Free energy of the Ising antiferromagnet on the bisected hexagonal lattice

The infinite bisected hexagonal lattice has sites A to F in each cell (x,y). The bonds are A–B, A–C, A–E, A–E(0,−1), A–E(1,−1), A–F(0,−1), B–D(−1,0), B–E, B–E(0,−1), C–D, C–E, C–E(1,−1), D–E, D–E(1,0), D–E(1,−1), D–F, E–F, E–F(−1,0) and their translates, where a bare letter means cell 0. Each site has a spin + or −, and δᵢⱼ is 1 for equal spins and 0 otherwise. The Boltzmann weight has a factor (3/5)^δᵢⱼ for each bond. Up to a shift of the energy's zero, that is H = −ΣJσᵢσⱼ with βJ = −0.255. Z sums these weights on a box of N sites with free boundaries. Bound p = lim (ln Z)/N, which is −βf per site.

Bounds are rounded outwards (lower ones down, upper ones up). Gaps and percentages come from the printed numbers.

Give the states +, − independent probabilities (7/10, 3/10) on A and D; (4/7, 3/7) on B, C and F; (1/6, 5/6) on E. By Gibbs–Bogoliubov, p is at least any state's entropy plus its mean log weight, here 0.62017 + 1.34762 ln(3/5), so p ≥ −0.0683.

Order the sites by y, then x, then letter, and write the weight as a product of one factor W per site, which depends on that site and on a few earlier ones, its shield. Summing over the last site turns its W into a number R(shield), and so on backwards, so each site multiplies Z by between min R and max R. Moving a positive factor from some sites in one W to their translates in another leaves p unchanged, and can make R more even. Each site is numbered 0, and its shield 1, 2, … is the first k of its list, but always includes those before the semicolon, with which it interacts.
A: E(1,−1), F(0,−1), E(0,−1); D(−1,0), F(−1,0), E(−1,0), E(2,−1), F(1,−1), E(3,−1), E(−2,0)
B: A, D(−1,0), E(0,−1); F(−1,0), E(1,−1), E(−1,0), E(2,−1), F(1,−1), E(3,−1), E(−2,0)
C: A, E(1,−1); F(−1,0), B, D(−1,0), E(−1,0), E(2,−1), F(1,−1), E(3,−1), F(2,−1)
D: C, E(1,−1); F(−1,0), A, B, D(−1,0), E(2,−1), F(1,−1), E(−1,0), E(3,−1)
E: D, C, B, A, F(−1,0), D(−1,0); E(−1,0), E(2,−1), E(1,−1), F(1,−1)
F: E, D; E(2,−1), E(1,−1), F(1,−1), E(3,−1), F(2,−1), E(−1,0), F(−1,0), E(4,−1)
Shield states are listed up to reversing all spins.

With nothing moved, only the sites that interact with site 0 matter.
A: W = (3/5)^(δ₀₁ + δ₀₂ + δ₀₃), so R(+++) = 27/125 + 1 = 152/125, R(++−) = R(+−+) = R(+−−) = 9/25 + 3/5 = 24/25.
B: W = (3/5)^(δ₀₁ + δ₀₂ + δ₀₃), so R(+++) = 27/125 + 1 = 152/125, R(++−) = R(+−+) = R(+−−) = 9/25 + 3/5 = 24/25.
C: W = (3/5)^(δ₀₁ + δ₀₂), so R(++) = 9/25 + 1 = 34/25, R(+−) = 2×3/5 = 6/5.
D: W = (3/5)^(δ₀₁ + δ₀₂), so R(++) = 9/25 + 1 = 34/25, R(+−) = 2×3/5 = 6/5.
E: W = (3/5)^(δ₀₁ + δ₀₂ + δ₀₃ + δ₀₄ + δ₀₅ + δ₀₆), so R(++++++) = 0.047 + 1 = 1.047, R(+++++−) = R(++++−+) = R(+++−++) = R(++−+++) = R(+−++++) = R(+−−−−−) = 0.0778 + 0.6000 = 0.6778, R(+++−−−) = R(++−+−−) = R(++−−+−) = R(++−−−+) = R(+−++−−) = R(+−+−+−) = R(+−+−−+) = R(+−−++−) = R(+−−+−+) = R(+−−−++) = 2×0.2160 = 0.4320, and otherwise R = 0.4896.
F: W = (3/5)^(δ₀₁ + δ₀₂), so R(++) = 9/25 + 1 = 34/25, R(+−) = 2×3/5 = 6/5.
Hence, rounding outwards, 24/25 × 24/25 × 6/5 × 6/5 × 0.4320 × 6/5 ≤ e^(6p) ≤ 152/125 × 152/125 × 34/25 × 34/25 × 1.047 × 34/25, and −0.063 ≤ p ≤ 0.227.

At k = 2, move factors from 1,2 of A to 0,5 of E; 2,3 of B to 0,2 of D; 1,2 of C to 0,1 of A; 1,2 of D to 0,2 of C; 3,4 of E to 0,1 of B; 3,6 of E to 0,2 of B; 2,4 of E to 0,1 of C and 1,2 of F to 0,1 of E.
A: W = (3/5)^(δ₀₁ + δ₀₂ + δ₀₃) · (4/5)^δ₁₂ · (15/14)^δ₀₁, so R(+++) = 162/875 + 4/5 = 862/875, R(++−) = 54/175 + 12/25 = 138/175, R(+−+) = 27/70 + 3/5 = 69/70, R(+−−) = 9/14 + 9/25 = 351/350.
B: W = (3/5)^(δ₀₁ + δ₀₂ + δ₀₃) · (12/13)^δ₂₃ · (5/4)^δ₀₁ · (6/5)^δ₀₂, so R(+++) = 0.299 + 0.923 = 1.222, R(++−) = 0.540 + 0.600 = 1.140, R(+−+) = 0.450 + 0.720 = 1.170, R(+−−) = 0.692 + 0.399 = 1.091.
C: W = (3/5)^(δ₀₁ + δ₀₂) · (14/15)^δ₁₂ · (9/8)^δ₀₂ · (6/5)^δ₀₁, so R(++) = 0.454 + 0.933 = 1.387, R(+−) = 0.720 + 0.675 = 1.395.
D: W = (3/5)^(δ₀₁ + δ₀₂) · (13/12)^δ₀₂ · (8/9)^δ₁₂, so R(++) = 26/75 + 8/9 = 278/225, R(+−) = 3/5 + 13/20 = 5/4.
E: W = (3/5)^(δ₀₁ + δ₀₂ + δ₀₃ + δ₀₄ + δ₀₅ + δ₀₆) · (5/4)^(δ₀₅ − δ₃₄) · (5/6)^(δ₂₄ + δ₃₆) · (8/7)^δ₀₁. The 32 sums run from R(++−−+−) = 0.2057 + 0.1440 = 0.3497 to R(++++++) = 0.0370 + 0.5556 = 0.5926.
F: W = (3/5)^(δ₀₁ + δ₀₂) · (7/8)^δ₁₂, so R(++) = 63/200 + 7/8 = 119/100, R(+−) = 2×3/5 = 6/5.
Hence, rounding outwards, 138/175 × 1.091 × 1.386 × 278/225 × 0.3497 × 119/100 ≤ e^(6p) ≤ 351/350 × 1.223 × 1.395 × 5/4 × 0.5926 × 6/5, and −0.082 ≤ p ≤ 0.070.

Next, arbitrary moved factors are optimized for each side separately, the lower one by a local search. The upper bound is then the Markov entropy decomposition, which replaces the entropy per site by that of a site given its shield. Gaps are relative to Δ = p + 0.0731, the gain over uniformly random states, which is 0.0742 at the midpoint of the best bounds.
k | shield states | p ≥ | p ≤ | gap/Δ | time
2 | 46 | −0.029 | 0.044 | 98% | 0.2 s
3 | 52 | −0.029 | 0.037 | 89% | 0.2 s
4 | 72 | −0.023 | 0.024 | 63% | 0.2 s
5 | 112 | −0.014 | 0.017 | 42% | 0.2 s
6 | 192 | −0.009 | 0.012 | 28% | 0.4 s
7 | 384 | −0.0040 | 0.0057 | 13% | 0.8 s
8 | 768 | −0.0015 | 0.0035 | 6.7% | 4 s
9 | 1,536 | 0.0002 | 0.0019 | 2.3% | 20 s
10 | 3,072 | 0.00061 | 0.00153 | 1.2% | 16 s

The Bethe approximation, 0.0237, lies 30% of Δ above the best upper bound. At k = 7, the upper bound is 0.227 with nothing moved, no better with one-site factors, 0.0076 with pairs, no better with triples, 0.0059 with four-site factors and 0.0057 with all.

The local distribution that attains the k = 10 upper bound has, uncertified, ⟨δᵢⱼ⟩ = 0.413, against 0.449 in the product state. With the weight (3/5)^(δᵢⱼ) changed to w^(δᵢⱼ), the bounds on p are these.
w | product state ≥ | k = 7 ≥ | k = 7 ≤
1/4 | −1.035 | −0.995 | −0.962
2/5 | −0.544 | −0.491 | −0.462
1/2 | −0.295 | −0.231 | −0.210
3/5 | −0.069 | −0.0040 | 0.0057
2/3 | 0.084 | 0.1312 | 0.1367
3/4 | 0.261 | 0.2867 | 0.2889
5/6 | 0.419 | 0.43049 | 0.43112